How few T2′ squares a good lower bound needs

Example 1: the molecule CHB (SMILES B#C), in 6-31G

The molecule CHB (SMILES B#C). Its nuclei are fixed at these points, in Å:
B 0.033 −0.84 0
C −0.063 0.454 0
H 0.212 1.474 0
We keep 8 electrons in 18 localized RHF/6-31G orbitals, and freeze 4 core electrons. Filled in Hartree–Fock: 1 = σ(B–C), 2 = πz(B–C), 3 = sp(B) + p(C), 4 = σ(C–H). Empty: 5 = sp(B), 6 = σ*(B–C), 7 = πz*(B–C), 8 = π*(B–C), 9 = σ*(C–H). Outer (empty, and beyond the valence shells): 10–13 = s, px, py, pz on B; 14–17 = s, px, py, pz on C; 18 = s on H.

H is the Hamiltonian in these orbitals, defined by its integrals rounded to doubles, and E₀ is its lowest singlet energy, in this finite basis and not the continuum. Energies are in millihartree, measured from the Hartree–Fock energy, rounded to −62.82481 hartree. Hartree–Fock means the solution that our iterations reach, which need not be the lowest. Bounds are proved, rounding errors included, and other numbers are only computed. The bounds are rounded outwards, and the windows between them come from the printed numbers, as do percentages. A solve can stop short of its optimum, usually by under 0.1 millihartree, so two solves of the same program can differ slightly.

A lower bound L comes from a semidefinite program that writes H − L as a sum of squares, plus terms that vanish at this electron number and spin. The P, Q and G conditions supply the squares O†O in which O is a sum of terms a_p a_q (P), of terms a†_p a†_q (Q), or of terms a†_p a_q and a constant (G). The T2′ condition supplies (C + u)†(C + u) + (C + v)(C + v)†, whose three-body parts cancel. Here C is a sum of cubic terms a†_p a_q a_r, and u and v are sums of single annihilators. We use the doublet part of T2′, in which C has spin ½ and is a sum of terms E_pq a_r, where E_pq = a†_p↑ a_q↑ + a†_p↓ a_q↓. The dual program minimizes the energy over one- and two-electron density matrices that give the vanishing terms a zero mean and no allowed square a negative one. No real state need have these relaxed density matrices. A square's mean is a quadratic form in its coefficients, so each condition says that this form's matrix has no negative eigenvalue. To write it, we normal-order the terms with respect to Hartree–Fock, and count distinct products of spin-orbital operators as orthonormal.

An upper bound comes from a trial state, for which we try two or more choices of orbitals and starting point, suggested by a rough solve with T2′, and keep the most promising. Apart from the bound, we compute the state's second-order perturbation correction, from a random sample of its terms if there are too many to sum.

A selected-CI trial state of about 1.4 million determinants in natural orbitals gives E₀ ≤ −206.9, and second-order perturbation theory would lower its energy by less than 0.01. P, Q and G give E₀ ≥ −259.3, so the window between the bounds is 52.4 wide.

With T2′ in full, E₀ ≥ −210.8, a window of 3.9. The certificate isn't unique, since a conserved quantity such as N̂ times an annihilator can be moved between C and u and v. We move all of those out of C, which makes its coefficients traceless. We count a doublet of squares as one, and call the sum of its squared coefficients its weight. The certificate then has 22 orthogonal T2′ squares that weigh over 1 millihartree, and their weights are 2500, 2400, 1900, 1600, 1500, 1500, 1200, 1200, 1200, 1100, 910, 730, 680, 630, 460, 390, 270, 180, 89, 67, 34 and 7.4. That count can be set by how many squares our solver starts with (one for each orbital and four more), and need not be what the optimum requires.

A solver that stores the squares themselves pays for each one, so we now limit their number, and leave P, Q and G unlimited. The problem is no longer convex, so these bounds are proved but may not be the best at each rank. Each new square starts from a lowest eigenvector of the whole T2′ matrix at the present relaxed density matrices, and then all the squares are optimized again. We try the ranks 1 to 6, 8, 10 and 13, and stop early if we have 98.5% of the gain of T2′ in full. Eigenvalues are in thousandths. We rotate the squares among themselves so that their u and v are concentrated on few orbitals, and show their largest coefficients, in √hartree, for annihilators of spin up and with the doublet's whole weight. We show them up to rank 6, and at the last rank. E(p,q) is E_pq.

Rank 1. The lowest eigenvalues beforehand are −51.5, −50.3, −48.0, −35.1 and −33.7.
Square 1 weighs 2600 and is led by σ(B–C): v = 0.69 a1 + …, u = 0.37 a9 − 0.36 a6 + 0.21 a12 + 0.18 a14 + …, C = 0.22 E(4,4) a4 − 0.14 E(14,7) a7 − 0.10 E(9,14) a4 + …
This gives E₀ ≥ −241.1, a window of 34.2, and gains 18.2.

Rank 2. The lowest eigenvalues beforehand are −33.9, −33.8, −18.4, −16.0 and −15.9.
Square 1 weighs 2500: v = −0.26 a4 − 0.10 a1 + …, u = 0.45 a8 − 0.26 a5 − 0.12 a11 + …, C = 0.28 E(4,4) a4 − 0.17 E(9,4) a18 + 0.16 E(9,9) a4 + …
Square 2 weighs 2500 and is led by σ(B–C): v = 0.73 a1 + …, u = −0.63 a6 + 0.24 a12 + 0.22 a9 + 0.18 a14 + …, C = 0.11 E(9,4) a16 − 0.08 E(4,4) a9 + 0.08 E(6,6) a6 + …
This gives E₀ ≥ −232.1, a window of 25.2, and gains 9.0.

Rank 3. The lowest eigenvalues beforehand are −26.9, −15.5, −12.7, −11.1 and −10.4.
Square 1 weighs 2500 and is led by σ*(B–C): v = −0.55 a1 + 0.22 a4 + …, u = 0.86 a6 − 0.30 a12 − 0.24 a10 + …, C = −0.12 E(14,6) a6 + 0.11 E(6,6) a1 − 0.09 E(6,1) a12 + …
Square 2 weighs 2100 and is led by π*(B–C): v = −0.47 a1 − 0.38 a4 + …, u = 0.54 a8 − 0.31 a5 + 0.23 a15 + …, C = −0.13 E(9,4) a9 − 0.12 E(9,4) a16 − 0.11 E(9,4) a18 + …
Square 3 weighs 2100 and is led by πz*(B–C): u = 0.66 a7 + 0.14 a17 − 0.14 a13 + …, C = 0.21 E(4,4) a4 + 0.14 E(9,9) a9 − 0.14 E(14,9) a9 + …
This gives E₀ ≥ −224.3, a window of 17.4, and gains 7.8.

Rank 4. The lowest eigenvalues beforehand are −13.8, −10.5, −8.4, −6.1 and −5.8.
Square 1 weighs 2500 and is led by σ*(B–C): v = −0.47 a1 + 0.35 a4 + …, u = 1.04 a6 − 0.31 a12 − 0.24 a10 + …, C = 0.09 E(18,9) a9 − 0.09 E(14,6) a6 + 0.08 E(6,6) a1 + …
Square 2 weighs 2200 and is led by σ*(C–H): v = −0.59 a1 − 0.58 a4 + …, u = 0.70 a9 + 0.29 a18 + 0.25 a14 + …, C = −0.14 E(16,4) a9 − 0.10 E(16,14) a4 − 0.09 E(16,4) a18 + …
Square 3 weighs 1700 and is led by π*(B–C): u = 0.58 a8 − 0.33 a5 + 0.20 a15 − 0.17 a11 + …, C = −0.16 E(18,4) a18 − 0.13 E(14,3) a14 − 0.11 E(17,3) a17 + …
Square 4 weighs 1600 and is led by πz*(B–C): u = 0.69 a7 + 0.18 a17 − 0.16 a13 + …, C = −0.16 E(14,2) a14 + 0.11 E(10,2) a10 − 0.11 E(9,4) a18 + …
This gives E₀ ≥ −219.2, a window of 12.3, and gains 5.1.

Rank 5. The lowest eigenvalues beforehand are −12.5, −8.1, −5.6, −3.6 and −2.9.
Square 1 weighs 2500 and is led by σ*(C–H): v = −0.69 a4 − 0.24 a1 + …, u = 0.91 a9 + 0.39 a18 + …, C = −0.14 E(18,4) a18 − 0.14 E(17,2) a16 − 0.13 E(9,4) a18 + …
Square 2 weighs 2400 and is led by σ*(B–C): u = 1.23 a6 − 0.43 a12 − 0.26 a10 + …, C = −0.06 E(9,4) a14 + 0.06 E(10,5) a12 − 0.06 E(1,3) a3 + …
Square 3 weighs 2100 and is led by σ(B–C): v = 0.70 a1 + …, u = 0.42 a14 − 0.35 a16 + 0.32 a15 + 0.29 a10 + …, C = −0.09 E(6,6) a1 − 0.09 E(10,2) a13 + 0.08 E(18,4) a14 + …
Square 4 weighs 1700 and is led by π*(B–C): u = 0.57 a8 − 0.35 a5 + 0.23 a15 − 0.18 a11 + …, C = 0.15 E(9,4) a16 + 0.12 E(11,3) a11 + 0.12 E(10,3) a10 + …
Square 5 weighs 1300 and is led by πz*(B–C): u = 0.70 a7 + 0.19 a17 − 0.18 a13 + …, C = −0.14 E(14,2) a14 + 0.12 E(10,2) a10 + 0.10 E(5,5) a2 + …
This gives E₀ ≥ −216.8, a window of 9.9, and gains 2.4.

Rank 6. The lowest eigenvalues beforehand are −11.0, −5.6, −5.1, −2.8 and −2.5.
Square 1 weighs 2400 and is led by σ*(C–H): v = −0.68 a4 − 0.19 a1 + …, u = 0.94 a9 + 0.39 a18 + …, C = −0.15 E(9,4) a18 − 0.14 E(18,4) a18 − 0.11 E(17,2) a16 + …
Square 2 weighs 2300 and is led by σ*(B–C): u = 1.24 a6 − 0.44 a12 − 0.26 a10 + …, C = −0.06 E(10,3) a10 − 0.06 E(10,5) a10 − 0.06 E(9,4) a14 + …
Square 3 weighs 1800 and is led by σ(B–C): v = 0.71 a1 + …, u = 0.55 a15 − 0.35 a17 + 0.15 a11 + …, C = 0.08 E(10,5) a5 − 0.07 E(10,7) a13 − 0.07 E(6,6) a1 + …
Square 4 weighs 1700 and is led by outer s(C): u = 0.81 a14 − 0.63 a16 + 0.36 a12 + 0.33 a10 + …, C = 0.08 E(9,4) a16 + 0.08 E(17,2) a14 − 0.06 E(4,4) a4 + …
Square 5 weighs 1600 and is led by π*(B–C): u = 0.57 a8 − 0.34 a5 + 0.24 a15 − 0.19 a11 + …, C = 0.15 E(9,4) a16 + 0.12 E(10,3) a10 + 0.12 E(11,3) a11 + …
Square 6 weighs 1200 and is led by πz*(B–C): u = 0.70 a7 + 0.22 a17 − 0.17 a13 + …, C = 0.12 E(10,2) a10 − 0.12 E(14,2) a14 + 0.10 E(5,5) a2 + …
This gives E₀ ≥ −215.5, a window of 8.6, and gains 1.3.

Rank 8. The lowest eigenvalues beforehand are −11.7, −5.4, −4.6, −2.9 and −2.5.
This gives E₀ ≥ −213.1, a window of 6.2, and gains 2.4.

Rank 10. The lowest eigenvalues beforehand are −8.5, −3.2, −2.7, −1.8 and −1.3.
This gives E₀ ≥ −212.3, a window of 5.4, and gains 0.8.

Rank 13. The lowest eigenvalues beforehand are −5.7, −1.6, −1.3, −1.0 and −0.9.
Square 1 weighs 2200 and is led by σ*(B–C): u = 1.27 a6 − 0.40 a12 − 0.32 a10 + …, C = 0.05 E(6,1) a1 + 0.05 E(7,2) a1 + 0.04 E(2,1) a7 + …
Square 2 weighs 2100 and is led by σ*(C–H): v = −0.50 a4 + …, u = 1.00 a9 + 0.43 a18 + …, C = −0.21 E(9,4) a18 − 0.15 E(18,9) a18 − 0.13 E(18,9) a9 + …
Square 3 weighs 1800 and is led by outer py(C): u = 1.22 a16 − 0.37 a10 + …, C = −0.08 E(18,9) a18 − 0.06 E(9,4) a16 − 0.06 E(18,9) a9 + …
Square 4 weighs 1800 and is led by outer s(C): u = 1.23 a14 + 0.29 a10 + …, C = 0.05 E(18,4) a18 − 0.05 E(4,4) a4 + 0.03 E(6,1) a14 + …
Square 5 weighs 1500 and is led by outer px(C): u = 1.16 a15 + …, C = 0.05 E(18,4) a18 + 0.04 E(15,8) a8 − 0.04 E(15,8) a3 + …
Square 6 weighs 1500 and is led by outer pz(C): u = 1.16 a17 + …, C = −0.04 E(17,7) a2 + 0.04 E(18,18) a2 − 0.04 E(1,2) a1 + …
Square 7 weighs 1300 and is led by outer px(B): v = −0.30 a4 + …, u = 0.98 a11 + …, C = −0.07 E(10,3) a10 + 0.06 E(9,9) a4 − 0.06 E(18,9) a18 + …
Square 8 weighs 1300 and is led by σ(B–C): v = 0.70 a1 + …, u = 0.16 a10 + …, C = −0.10 E(9,4) a18 − 0.09 E(1,2) a2 − 0.09 E(18,9) a9 + …
Square 9 weighs 1200 and is led by outer py(B): v = 0.32 a4 − 0.17 a1 + …, u = 0.80 a12 − 0.38 a10 + …, C = −0.09 E(9,4) a18 − 0.08 E(18,4) a18 − 0.07 E(9,9) a4 + …
Square 10 weighs 1200 and is led by outer pz(B): u = 1.03 a13 + …, C = 0.04 E(7,2) a13 + 0.04 E(10,2) a14 + 0.03 E(6,1) a13 + …
Square 11 weighs 930 and is led by π*(B–C): v = 0.11 a3 + …, u = 0.51 a8 − 0.38 a5 + …, C = 0.10 E(8,3) a3 − 0.09 E(18,4) a18 − 0.07 E(15,15) a3 + …
Square 12 weighs 770 and is led by πz*(B–C): u = 0.69 a7 + …, C = 0.09 E(5,5) a2 + 0.09 E(7,2) a2 − 0.08 E(4,4) a2 + …
Square 13 weighs 320: v = 0.08 a2 + …, u = 0.03 a10 + …, C = −0.07 E(14,2) a14 − 0.07 E(1,2) a1 − 0.06 E(10,13) a3 + …
This gives E₀ ≥ −211.3, a window of 4.4, and gains 1.0.

Of the 48.5 that T2′ can gain, rank 1 gets 38%, rank 3 gets 72% and rank 6 gets 90%.

Example 2: methylmagnesium chloride with its C–H4, C–H5 and C–H6 bonds stretched to 1.40 Å, in 6-31G

The definitions and methods carry over from above, with every symbol now referring to this example.

Methylmagnesium chloride (CH₃ClMg, SMILES C[Mg]Cl), with its C–H4, C–H5 and C–H6 bonds stretched from 1.09 to 1.40 Å. Its nuclei are fixed at these points, in Å:
C −0.345 2.289 0
Mg 0.597 0.419 0
Cl −0.195 −1.58 0
H4 −1.158 2.36 −1.138
H5 −1.158 2.36 1.138
H6 0.538 3.376 0
We keep 16 electrons in 30 localized RHF/6-31G orbitals, and freeze 22 core electrons. Filled in Hartree–Fock: 1 = σ(C–Mg), 2 = σ(C–H4), 3 = σ(C–H5), 4 = σ(C–H6), 5 = σ(Mg–Cl), 6 = sp(Cl), 7 = pz(Cl), 8 = p(Cl). Empty: 9 = σ*(C–Mg), 10 = σ*(C–H4), 11 = σ*(C–H5), 12 = σ*(C–H6), 13 = p(Mg), 14 = pz(Mg), 15 = σ*(Mg–Cl). Outer (empty, and beyond the valence shells): 16–19 = s, px, py, pz on C; 20–23 = s, px, py, pz on Mg; 24–27 = s, px, py, pz on Cl; 28 = s on H4; 29 = s on H5; 30 = s on H6.

Energies are in millihartree, measured from the Hartree–Fock energy, rounded to −698.60148 hartree.

A selected-CI trial state of about 500,000 determinants in localized orbitals gives E₀ ≤ −201.6, and second-order perturbation theory would lower its energy by 2.9. P, Q and G give E₀ ≥ −252.5, so the window between the bounds is 50.9 wide.

With T2′ in full, E₀ ≥ −206.3, a window of 4.7. The certificate then has 33 orthogonal T2′ squares that weigh over 1 millihartree, and their weights are 2500, 2100, 2000, 1900, 1700, 1700, 1700, 1700, 1500, 1400, 1400, 1300, 1200, 940, 840, 720, 720, 720, 580, 580, 540, 530, 520, 490, 410, 410, 330, 280, 220, 180, 18, 8.2 and 5.8.

Rank 1. The lowest eigenvalues beforehand are −46.4, −35.5, −34.4, −34.4 and −33.1.
Square 1 weighs 3000: v = 0.51 a1 + 0.34 a4 + 0.33 a2 + 0.33 a3 + …, u = −0.35 a9 + …, C = −0.12 E(2,2) a10 − 0.12 E(3,3) a11 − 0.11 E(4,4) a12 + …
This gives E₀ ≥ −236.6, a window of 35.0, and gains 15.9.

Rank 2. The lowest eigenvalues beforehand are −24.3, −23.9, −23.2, −18.3 and −18.3.
Square 1 weighs 6700: v = 0.06 a5 + …, u = −0.03 a15 + 0.03 a9 + …, C = 0.41 E(12,12) a12 + 0.39 E(10,10) a10 + 0.38 E(11,11) a11 + …
Square 2 weighs 2500: v = 0.50 a1 + 0.40 a4 + 0.38 a2 + 0.38 a3 + …, u = −0.43 a9 + …, C = −0.13 E(5,5) a22 − 0.12 E(6,6) a22 − 0.10 E(7,7) a22 + …
This gives E₀ ≥ −225.6, a window of 24.0, and gains 11.0.

Rank 3. The lowest eigenvalues beforehand are −16.0, −15.8, −15.2, −10.8 and −9.4.
Square 1 weighs 6700: v = 0.05 a5 + 0.03 a4 + …, u = 0.03 a9 − 0.03 a15 + …, C = 0.42 E(12,12) a12 + 0.31 E(11,11) a11 + 0.31 E(3,3) a11 + …
Square 2 weighs 2500 and is led by σ(C–Mg): v = 0.53 a1 + 0.42 a4 + 0.31 a3 + …, u = −0.40 a9 + 0.20 a21 + …, C = −0.10 E(28,10) a10 − 0.10 E(28,10) a28 − 0.09 E(28,28) a10 + …
Square 3 weighs 2300 and is led by σ(C–H4): v = 0.65 a2 + 0.14 a1 + 0.14 a3 + …, u = −0.54 a10 − 0.15 a19 + …, C = 0.30 E(28,10) a28 + 0.29 E(28,10) a10 + 0.19 E(10,2) a28 + …
This gives E₀ ≥ −221.6, a window of 20.0, and gains 4.0.

Rank 4. The lowest eigenvalues beforehand are −13.0, −11.3, −7.5, −7.0 and −7.0.
Square 1 weighs 6400: v = 0.05 a5 + …, u = −0.04 a15 + 0.03 a12 + 0.02 a9 + …, C = 0.31 E(3,3) a11 + 0.30 E(12,12) a12 + 0.27 E(11,11) a11 + …
Square 2 weighs 2700 and is led by σ(C–H6): v = 0.61 a4 + 0.24 a3 + …, u = −0.22 a9 + 0.16 a21 − 0.16 a13 + …, C = 0.13 E(30,12) a30 − 0.10 E(12,12) a4 + 0.10 E(30,30) a12 + …
Square 3 weighs 2300 and is led by σ(C–H4): v = 0.69 a2 + …, u = −0.46 a10 − 0.25 a19 − 0.18 a17 + …, C = 0.32 E(28,10) a10 + 0.30 E(28,10) a28 + 0.20 E(10,2) a28 + …
Square 4 weighs 2100 and is led by σ(C–Mg): v = 0.62 a1 + 0.16 a4 + 0.15 a3 + …, u = −0.35 a9 − 0.23 a22 + …, C = −0.13 E(28,10) a10 − 0.10 E(1,1) a1 − 0.09 E(28,10) a28 + …
This gives E₀ ≥ −218.2, a window of 16.6, and gains 3.4.

Rank 5. The lowest eigenvalues beforehand are −8.4, −5.7, −5.0, −4.8 and −4.1.
Square 1 weighs 6100: v = −0.04 a5 − 0.02 a6 + …, u = 0.04 a15 + 0.03 a22 + 0.02 a18 + …, C = 0.24 E(28,2) a28 + 0.23 E(10,2) a10 + 0.23 E(11,3) a11 + …
Square 2 weighs 2800 and is led by σ(C–Mg): v = 0.61 a1 + …, u = −0.31 a9 − 0.25 a18 − 0.25 a22 + 0.15 a16 + …, C = −0.19 E(28,10) a10 − 0.18 E(29,11) a11 − 0.12 E(30,12) a12 + …
Square 3 weighs 2800 and is led by σ(C–H6): v = 0.66 a4 + …, u = −0.31 a9 + 0.17 a21 − 0.17 a20 + 0.16 a17 + …, C = 0.21 E(30,12) a30 + 0.17 E(30,12) a12 + 0.16 E(30,30) a12 + …
Square 4 weighs 2300 and is led by σ(C–H4): v = 0.70 a2 + …, u = −0.44 a19 − 0.36 a10 − 0.33 a17 + …, C = 0.33 E(28,10) a10 + 0.30 E(28,10) a28 + 0.19 E(28,28) a10 + …
Square 5 weighs 2200 and is led by σ(C–H5): v = 0.71 a3 + …, u = 0.43 a19 − 0.36 a17 − 0.32 a11 − 0.19 a18 + …, C = 0.30 E(29,11) a29 + 0.28 E(29,11) a11 + 0.22 E(29,29) a11 + …
This gives E₀ ≥ −215.3, a window of 13.7, and gains 2.9.

Rank 6. The lowest eigenvalues beforehand are −4.9, −3.6, −3.3, −3.1 and −3.0.
Square 1 weighs 5800: v = 0.04 a6 + …, u = −0.03 a18 − 0.02 a9 + …, C = −0.24 E(10,2) a10 − 0.24 E(28,2) a28 − 0.23 E(11,3) a11 + …
Square 2 weighs 2700 and is led by σ(C–H6): v = 0.68 a4 + …, u = −0.26 a9 + 0.23 a17 + 0.16 a21 − 0.15 a20 + …, C = 0.22 E(30,12) a30 + 0.19 E(30,12) a12 + 0.16 E(30,30) a12 + …
Square 3 weighs 2500 and is led by σ(C–Mg): v = 0.65 a1 + …, u = −0.34 a9 − 0.32 a18 − 0.21 a22 + 0.20 a16 + …, C = −0.18 E(28,10) a10 − 0.17 E(29,11) a11 − 0.12 E(30,12) a12 + …
Square 4 weighs 2300 and is led by σ(C–H4): v = 0.71 a2 + …, u = −0.48 a19 − 0.36 a17 − 0.33 a10 − 0.16 a18 + …, C = 0.32 E(28,10) a10 + 0.30 E(28,10) a28 + 0.19 E(28,28) a10 + …
Square 5 weighs 2300 and is led by σ(C–H5): v = 0.71 a3 + …, u = 0.45 a19 − 0.41 a17 − 0.30 a11 − 0.20 a18 + …, C = 0.30 E(29,11) a29 + 0.29 E(29,11) a11 + 0.21 E(29,29) a11 + …
Square 6 weighs 1700 and is led by σ(Mg–Cl): v = 0.62 a5 + …, u = −0.37 a15 − 0.30 a24 − 0.23 a26 − 0.20 a22 + …, C = −0.13 E(26,7) a27 − 0.13 E(26,8) a25 − 0.12 E(26,6) a24 + …
This gives E₀ ≥ −213.7, a window of 12.1, and gains 1.6.

Rank 8. The lowest eigenvalues beforehand are −2.9, −2.8, −2.5, −2.5 and −2.4.
This gives E₀ ≥ −211.1, a window of 9.5, and gains 2.6.

Rank 10. The lowest eigenvalues beforehand are −2.3, −2.2, −1.9, −1.8 and −1.7.
This gives E₀ ≥ −209.9, a window of 8.3, and gains 1.2.

Rank 13. The lowest eigenvalues beforehand are −1.7, −1.6, −1.6, −1.4 and −1.2.
Square 1 weighs 3700: v = 0.08 a5 − 0.03 a3 + …, u = 0.03 a18 − 0.03 a24 − 0.03 a20 + …, C = −0.21 E(12,4) a12 + 0.20 E(25,6) a25 + 0.20 E(24,6) a24 + …
Square 2 weighs 2500 and is led by outer s(C): v = 0.39 a2 + 0.34 a3 + 0.27 a1 + 0.27 a4 + …, u = 1.29 a16 + …, C = −0.08 E(28,2) a28 − 0.06 E(29,3) a29 + 0.06 E(28,10) a28 + …
Square 3 weighs 2400 and is led by outer py(C): v = −0.78 a5 − 0.50 a6 + …, u = 1.03 a18 + …, C = 0.06 E(30,12) a30 + 0.05 E(30,30) a12 + 0.05 E(26,26) a6 + …
Square 4 weighs 2000 and is led by outer px(C): v = −0.43 a3 − 0.36 a2 − 0.27 a5 + …, u = 1.05 a17 + …, C = −0.11 E(29,11) a29 + 0.10 E(29,3) a29 − 0.10 E(30,4) a30 + …
Square 5 weighs 2000 and is led by outer pz(C): v = −0.41 a2 + 0.39 a3 + …, u = 1.08 a19 + …, C = 0.13 E(28,2) a28 − 0.13 E(28,10) a28 + 0.13 E(29,11) a29 + …
Square 6 weighs 2000 and is led by σ(C–Mg): v = 0.60 a1 + …, C = −0.18 E(30,12) a12 − 0.15 E(29,11) a11 − 0.14 E(28,10) a10 + …
Square 7 weighs 1800 and is led by σ(C–H6): v = 0.61 a4 + 0.27 a5 + …, u = −0.44 a12 + 0.16 a18 − 0.13 a30 + …, C = 0.38 E(30,12) a12 + 0.29 E(30,12) a30 + 0.19 E(30,30) a12 + …
Square 8 weighs 1700 and is led by outer s(Cl): v = 0.58 a6 + …, u = 0.65 a24 + 0.62 a26 + 0.25 a15 + 0.20 a25 + …, C = −0.07 E(26,25) a8 + 0.06 E(6,6) a5 + 0.06 E(26,8) a25 + …
Square 9 weighs 1600: v = −0.31 a8 + 0.30 a5 + …, u = 0.37 a9 − 0.32 a21 + 0.26 a13 + …, C = 0.09 E(8,8) a22 − 0.09 E(26,8) a25 + 0.08 E(6,6) a22 + …
Square 10 weighs 1100 and is led by outer pz(Cl): v = 0.26 a7 + …, u = 0.89 a27 + …, C = −0.07 E(5,5) a7 − 0.06 E(6,6) a7 − 0.06 E(27,8) a25 + …
Square 11 weighs 1000 and is led by outer py(Mg): v = 0.32 a7 − 0.20 a5 + …, u = 0.43 a22 + 0.32 a15 + 0.20 a9 + …, C = −0.08 E(28,2) a28 − 0.07 E(27,8) a25 + 0.07 E(28,10) a28 + …
Square 12 weighs 880 and is led by σ*(C–H5): v = 0.24 a3 + …, u = 0.65 a11 + 0.31 a29 + …, C = −0.11 E(29,3) a29 + 0.10 E(3,3) a11 − 0.08 E(11,11) a3 + …
Square 13 weighs 880 and is led by σ*(C–H4): v = 0.23 a2 + …, u = 0.65 a10 + 0.32 a28 + …, C = 0.10 E(2,2) a10 − 0.10 E(28,2) a28 − 0.08 E(10,10) a2 + …
This gives E₀ ≥ −208.5, a window of 6.9, and gains 1.4.

Of the 46.2 that T2′ can gain, rank 1 gets 34%, rank 4 gets 74% and rank 10 gets 92%.